Free energy of the Ising model with four-spin terms on the square lattice

The infinite square lattice has a site at each integer (x,y). Bonds join sites that differ by (1,0) or (0,1). Each site has a spin + or −, and δᵢⱼ is 1 for equal spins and 0 otherwise. Likewise tᵢⱼₖₗ = 1 marks four spins whose product is +. The Boltzmann weight has a factor (1/2)^δᵢⱼ for each bond and (3/4)^(tᵢⱼₖₗ) for each set of four sites that form a ring of bonds. Z sums these weights on a box of N sites with free boundaries. Bound p = lim (ln Z)/N, which is −βf per site.

Bounds are rounded outwards (lower ones down, upper ones up). Gaps and percentages come from the printed numbers.

Label sublattices by x + y mod 2, and give the states +, − independent probabilities (4/5, 1/5) on sublattice 0; (1/5, 4/5) on sublattice 1. By Gibbs–Bogoliubov, p is at least any state's entropy plus its mean log weight, here 0.5004 + (16/25) ln(1/2) + 0.5648 ln(3/4), so p ≥ −0.1057.

Order the sites by y, then x, and write the weight as a product of one factor W per site, which depends on that site and on a few earlier ones, its shield. Summing over the last site turns its W into a number R(shield), and so on backwards, so each site multiplies Z by between min R and max R. Moving a positive factor from some sites in one W to their translates in another leaves p unchanged, and can make R more even. Site 0 is the origin, and its shield is the first k of 1, 2, … = (−1,0), (0,−1), (−1,−1), (1,−1), (2,−1), (3,−1), (−2,0), (4,−1), (−3,0), (5,−1), (−4,0), (6,−1), (−5,0). Shield states are listed up to reversing all spins.

With nothing moved, only the sites that interact with site 0 matter.
W = (1/2)^(δ₀₁ + δ₀₂) · (3/4)^(t₀₁₂₃), so R(+++) = 3/16 + 1 = 19/16, R(++−) = 1/4 + 3/4 = 1, R(+−+) = R(+−−) = 1/2 + 3/8 = 7/8.
Hence 7/8 ≤ e^p ≤ 19/16, and −0.134 ≤ p ≤ 0.172.

At k = 3, move factors from 1,3 to 0,2 and 2,3 to 0,1.
W = (1/2)^(δ₀₁ + δ₀₂) · (3/4)^(t₀₁₂₃) · (11/10)^(δ₀₁ + δ₀₂ − δ₁₃ − δ₂₃), so R(+++) = 0.188 + 0.826 = 1.014, R(++−) = 0.303 + 0.750 = 1.053, R(+−+) = R(+−−) = 0.5000 + 0.3750 = 0.8750.
Hence, rounding outwards, 0.8750 ≤ e^p ≤ 1.053, and −0.134 ≤ p ≤ 0.052.

At k = 4, move factors from 1,2 to 0,4; 1,3 to 0,2; 2,3 to 0,1 and 2,4 to 1,0.
W = (1/2)^(δ₀₁ + δ₀₂) · (3/4)^(t₀₁₂₃) · (20/17)^(δ₀₄ − δ₁₂) · (11/10)^(δ₀₂ − δ₁₃) · (13/12)^(δ₀₁ − δ₂₃) · (25/26)^(δ₀₁ − δ₂₄), so R(++++) = 0.1875 + 0.7418 = 0.9293, R(+++−) = 0.9924, R(++−+) = 0.9609, R(++−−) = 0.9935, R(+−++) = 0.9320, R(+−+−) = 0.9512, R(+−−+) = 0.9319, R(+−−−) = 0.3750 + 0.6212 = 0.9962.
Hence, rounding outwards, 0.9293 ≤ e^p ≤ 0.9962, and −0.074 ≤ p ≤ −0.003.

At k = 5, move factors from 1,2 to 0,4; 1,3 to 0,2; 1,4 to 0,5; 2,3 to 0,1 and 2,4 to 1,0.
W = (1/2)^(δ₀₁ + δ₀₂) · (3/4)^(t₀₁₂₃) · (31/26)^(δ₀₄ − δ₁₂) · (25/23)^(δ₀₂ − δ₁₃) · (20/21)^(δ₀₅ − δ₁₄) · (13/12)^(δ₀₁ − δ₂₃) · (18/19)^(δ₀₁ − δ₂₄), so R(+++++) = 0.9769, R(++++−) = 0.9487, R(+++−+) = 0.9911, R(+++−−) = 0.9578, R(++−++) = 0.2944 + 0.6972 = 0.9916, R(++−+−) = 0.9731, R(++−−+) = 0.9728, R(++−−−) = 0.9482, R(+−+++) = 0.9566, R(+−++−) = 0.9660, R(+−+−+) = 0.9466, R(+−+−−) = 0.9478, R(+−−++) = 0.9503, R(+−−+−) = 0.44476 + 0.50167 ≈ 0.9464, R(+−−−+) = 0.9885, R(+−−−−) = 0.9763.
Hence, rounding outwards, 0.9464 ≤ e^p ≤ 0.9916, and −0.056 ≤ p ≤ −0.008.

Next, arbitrary moved factors are optimized for each side separately, the lower one by a local search. The upper bound is then the Markov entropy decomposition, which replaces the entropy per site by that of a site given its shield. Gaps are relative to Δ = p + 0.1438, the gain over uniformly random states, which is 0.109 at the midpoint of the best bounds.
k | shield states | p ≥ | p ≤ | gap/Δ | time
3 | 4 | −0.134 | 0.042 | 161% | 0.08 s
4 | 8 | −0.062 | −0.013 | 45% | 0.08 s
5 | 16 | −0.044 | −0.026 | 17% | 0.09 s
6 | 32 | −0.042 | −0.027 | 14% | 0.1 s
7 | 64 | −0.0379 | −0.0322 | 5.2% | 0.1 s
9 | 256 | −0.0360 | −0.0340 | 1.8% | 0.2 s
11 | 1,024 | −0.03537 | −0.03463 | 0.68% | 0.9 s
13 | 4,096 | −0.03514 | −0.03485 | 0.27% | 20 s

Adding (1,−1) at k = 4 divides the gap by 3.6, while adding (3,−1) at k = 6 removes 17% of it. The table's lower bounds first beat the product state's at k = 4. At k = 9, the upper bound is 0.172 with nothing moved, no better with one-site factors, −0.0266 with pairs, no better with triples, −0.0339 with four-site factors and −0.0340 with all.

The local distribution that attains the k = 13 upper bound has, uncertified, ⟨δᵢⱼ⟩ = 0.343 and ⟨tᵢⱼₖₗ⟩ = 0.533, against 0.320 and 0.565 in the product state. With the weight (3/4)^(tᵢⱼₖₗ) changed to w^(tᵢⱼₖₗ), w = 5/7 gives p ≤ −0.06044 and w = 63/80 gives p ≤ −0.00839. As p is convex in ln w, with slope ⟨tᵢⱼₖₗ⟩, chords to p ≥ −0.03514 prove 0.518 ≤ ⟨tᵢⱼₖₗ⟩ ≤ 0.549, averaged over rings.